Confining the equilibrium size of ¹A₁g in two electrons on charges 1, 1/3, 1/3, 1/3 and 1/3 (centred square)

Two electrons move in the continuum around fixed point charges: X(2), X(3), X(4) and X(5) go round a square, at a distance R from X(1) at its centre. In atomic units Ĥ = h₁ + h₂ + 1/r₁₂ + C/R, with h = −∇²/2 − 1/r_X(1) − (1/3)/r_X(2) − (1/3)/r_X(3) − (1/3)/r_X(4) − (1/3)/r_X(5). Here C/R is the centres' exact repulsion, so C is 4·(1/3)/1 + 4·(1/9)/1.414 + 2·(1/9)/2 ≈ 1.759. The point group is D4h, with X(1) at (0, 0, 0)R and X(2) at (1.00, 0, 0)R and the others placed by symmetry. E(R) is the lowest level in ¹A₁g (totally symmetric). Where is its minimum, with the shape held fixed?

Bounds are rounded outwards (lower ones down, upper ones up), C is rounded down in the bound for small R, and each chord's constant term comes from its rounded slope. Gaps and percentages come from the printed numbers, and the gaps are rounded up.

At each size, h is replaced by certified lower bounds on its levels, and 1/r₁₂ by the smaller (Q r₁₂ Q)⁻¹ on a set Q of orbital pairs. That is Bazley's lower bound on E, and it also gives a ρ below the next level. A normalized ψ of K correlated Gaussians gives the upper bound λ, with residual r = (Ĥ − λ)ψ. For a shift c that makes Ĥ + c positive, (Ĥ − E)(Ĥ − ρ)/(Ĥ + c) ≥ 0. This weighted form of Temple's inequality puts E within the gap μ(ρ + c)/(ρ − λ) of λ, for a certified μ ≥ ⟨r|(Ĥ + c)⁻¹|r⟩, rounded up far enough to cover the rounding of λ. An uncertified scan with a small basis locates the well and guides the choice of sizes. At R = 1.87, where ρ = −0.463 and c = 3.06:

K | λ | weighted gap
8 | −0.8336 | 0.00414·2.597/0.3706 ≤ 0.0291
16 | −0.83520 | 0.000633·2.597/0.37220 ≤ 0.00442
32 | −0.835425 | 7.15×10⁻⁵·2.597/0.372425 ≤ 0.000499
64 | −0.8354508 | 6.41×10⁻⁶·2.597/0.3724508 ≤ 0.0000447
128 | −0.83545303 | 5.05×10⁻⁷·2.597/0.37245303 ≤ 0.00000353

The well's lowest upper bound is U = −0.83545303, at R = 1.87. Other sizes, each with its own c, can do with fewer Gaussians where they lie well above that:

R | Bazley | ρ | K | λ | weighted gap | best lower bound L | seconds
0.6 | −0.0544 | 0.753 | 8 | −0.0207 | 0.00601·4.822/0.7737 ≤ 0.0375 | −0.0544 | 6.1
1.2 | −0.7755 | −0.219 | 16 | −0.75564 | 0.000623·3.216/0.53664 ≤ 0.00374 | −0.75938 | 8.2
1.65 | −0.8465 | −0.413 | 32 | −0.830229 | 7.07×10⁻⁵·2.702/0.417229 ≤ 0.000458 | −0.830687 | 9.8
1.8 | −0.8503 | −0.449 | 64 | −0.8349615 | 6.12×10⁻⁶·2.634/0.3859615 ≤ 0.0000418 | −0.8350033 | 22
1.85 | −0.8505 | −0.460 | 128 | −0.83540468 | 4.85×10⁻⁷·2.61/0.37540468 ≤ 0.00000338 | −0.83540806 | 76
1.865 | −0.8505 | −0.462 | 128 | −0.83544741 | 4.69×10⁻⁷·2.595/0.37344741 ≤ 0.00000326 | −0.83545067 | 74
1.87 | −0.8504 | −0.463 | 128 | −0.83545303 | 5.05×10⁻⁷·2.597/0.37245303 ≤ 0.00000353 | −0.83545656 | 80
1.884 | −0.8504 | −0.466 | 128 | −0.83544666 | 4.46×10⁻⁷·2.601/0.36944666 ≤ 0.00000314 | −0.83544980 | 73
1.9 | −0.8502 | −0.469 | 128 | −0.83540053 | 6.75×10⁻⁷·2.586/0.36640053 ≤ 0.00000477 | −0.83540530 | 67
1.96 | −0.8496 | −0.479 | 64 | −0.8348865 | 6.74×10⁻⁶·2.564/0.3558865 ≤ 0.0000486 | −0.8349351 | 21
2.15 | −0.8445 | −0.497 | 32 | −0.830457 | 7.58×10⁻⁵·2.525/0.333457 ≤ 0.000574 | −0.831031 | 10
2.8 | −0.8137 | −0.555 | 32 | −0.800751 | 8.48×10⁻⁵·2.417/0.245751 ≤ 0.000835 | −0.801586 | 11
5.2 | −0.7124 | −0.597 | 8 | −0.697 | 0.00468·2.425/0.100 ≤ 0.114 | −0.7124 | 6.1
11 | −0.6243 | −0.607 | 8 | −0.608 | 0.00353·2.594/0.001 ≤ 9.157 | −0.6243 | 15

Scaling lengths by R turns R²Ĥ into a kinetic energy plus R times a fixed potential, so R²E is concave and lies above its chords. Between sizes a and b, R²(E − U) is therefore at least its own chord less |U|(R − a)(b − R). Give each size with L > U the reach w = R√((L − U)/|U|), rounded down. By Cauchy–Schwarz, E stays above U between two sizes whose reaches add up to more than the step between them:

R | L − U | w | w + next w, against the step
0.6 | 0.78105303 | 0.58 | 0.942 > 0.6
1.2 | 0.07607303 | 0.362 | 0.486 > 0.45
1.65 | 0.00476603 | 0.124 | 0.1657 > 0.15
1.8 | 0.00044973 | 0.0417 | 0.0552 > 0.05
1.85 | 0.00004497 | 0.0135 | 0.01663 > 0.015
1.865 | 0.00000236 | 0.00313 | —
1.87 | −0.00000353 | no reach | —
1.884 | 0.00000323 | 0.0037 | 0.018 > 0.016
1.9 | 0.00004773 | 0.0143 | 0.0631 > 0.06
1.96 | 0.00051793 | 0.0488 | 0.2048 > 0.19
2.15 | 0.00442203 | 0.156 | 0.719 > 0.65
2.8 | 0.03386703 | 0.563 | 2.553 > 2.4
5.2 | 0.12305303 | 1.99 | 7.52 > 5.8
11 | 0.21115303 | 5.53 | —

For small R, uniting the centres and dropping the electrons' repulsion (1s², charge 7/3) gives E ≥ −49/9 + 1.7587/R, which is at least 0.41 up to R = 0.3. Its reach there is 0.366, and 0.946 > 0.3 joins it to R = 0.6. Over R ≤ 11, then, E is lowest between R = 1.865 and 1.884 (±0.51%), which proves a local minimum. The chords there, rounded down to R²E ≥ 2.92135858 − 3.12452761R and 2.94017534 − 3.13459005R, keep E above −0.8354566 and −0.8354651, so that minimum is in [−0.8354651, −0.83545303]. Reaching R = 11 from there costs at least 0.21115303. The minimum is between 0.27989747 and 0.2799096 below separated centres with one 1s electron on a charge 1 and one 1s electron on a charge 1/3 (−1/2 − 1/18 = −5/9), a depth known to ±0.0022%. Other ways of breaking up, or of changing shape, may lie lower. Bazley's bounds alone first exceed U at R = 1.2 and 2.8, going outwards.